Building the Kantorovich potential of three electrons on 6 sites of a simple cubic lattice

A finite lattice model has three electrons, at most one per site. The sites are A (2,0,0), B (0,1,0), C (2,0,1), D (0,1,1), E (2,1,1), F (1,2,1). The softened Coulomb pair energy 120/√(r² + 2) is rounded to w = 69, 60, 54, 49, 45, 42 at squared distances r² = 1, 2, 3, 4, 5, 6. The mean occupations are ρ = A 0.2, B 0.75, C 0.3, D 0.2, E 0.65, F 0.9. A plan is a mixture of configurations (lists of occupied sites) with these means, and V is the least mean repulsion of any plan. No quantum state with these occupations has less.

The pair energies are
   B  C  D  E  F
A 45 69 42 60 42
B    42 69 45 54
C       45 69 45
D          49 60
E             60

Given any potential u on the sites, call a configuration's repulsion minus its sum of u its net energy. If c is the lowest of the 20 net energies, averaging gives V ≥ c + Σ u_i ρ_i. Start from the potential of ρ less the one unit of charge nearest the site (its own first), rounded: u = A 89, B 97, C 91, D 105, E 107, F 107. The lowest is ADF, with c = 144 − 89 − 105 − 107 = −157, so V ≥ −157 + 304.7 = 147.7.

If every lowest configuration has at most k electrons in a set S, but ρ(S) > k, raising u on S by δ gains δ(ρ(S) − k), until a fuller configuration ties. Each step scans many sets for an S with a large gain. It lists the configurations that are lowest, then one that ties with them soonest and its present net energy.
1. S = E has ρ = 0.65 but gets none from ADF. BEF has 1 there, at 159 − 97 − 107 − 107 = −152, so δ = 5. Now u = (89, 97, 91, 105, 112, 107), c = −157, V ≥ 150.95.
2. S = C has ρ = 0.3 but gets none from ADF, BEF. BCF has 1 there, at 141 − 97 − 91 − 107 = −154, so δ = 3. Now u = (89, 97, 94, 105, 112, 107), c = −157, V ≥ 151.85.
3. S = ACEF has ρ = 2.05 but gets 2 from ADF, BCF, BEF. AEF has 3 there, at 162 − 89 − 112 − 107 = −146, so δ = 11. Now u = (100, 97, 105, 105, 123, 118), c = −179, V ≥ 152.4.
4. S = ABCDE has ρ = 2.1 but gets 2 from ADF, AEF, BCF, BEF. ADE has 3 there, at 151 − 100 − 105 − 123 = −177, so δ = 2. Now u = (102, 99, 107, 107, 125, 118), c = −183, V ≥ 152.6.
5. S = CDEF has ρ = 2.05 but gets 2 from ADE, ADF, AEF, BCF, BEF. CDF has 3 there, at 150 − 107 − 107 − 118 = −182, so δ = 1. Now u = (102, 99, 108, 108, 126, 119), c = −185, V ≥ 152.65.

The lowest configurations can now be mixed into ρ, and such a plan attains the bound:
probability | configuration | repulsion | sum of u
0.5 | BEF | 45 + 54 + 60 = 159 | 344
0.25 | BCF | 42 + 54 + 45 = 141 | 326
0.1 | ADE | 42 + 60 + 49 = 151 | 336
0.05 | ADF | 42 + 42 + 60 = 144 | 329
0.05 | AEF | 60 + 42 + 60 = 162 | 347
0.05 | CDF | 45 + 45 + 60 = 150 | 335
Hence V = 0.5·159 + 0.25·141 + 0.1·151 + 0.05·144 + 0.05·162 + 0.05·150 = 152.65, which is 34.04 below the mean field, Σ_{i<j} w_ij ρ_i ρ_j ≈ 186.69. Relative to that 34.04, the gap was 15% initially, 5.0% after step 1, 0.73% after step 3 and 0.15% after step 4.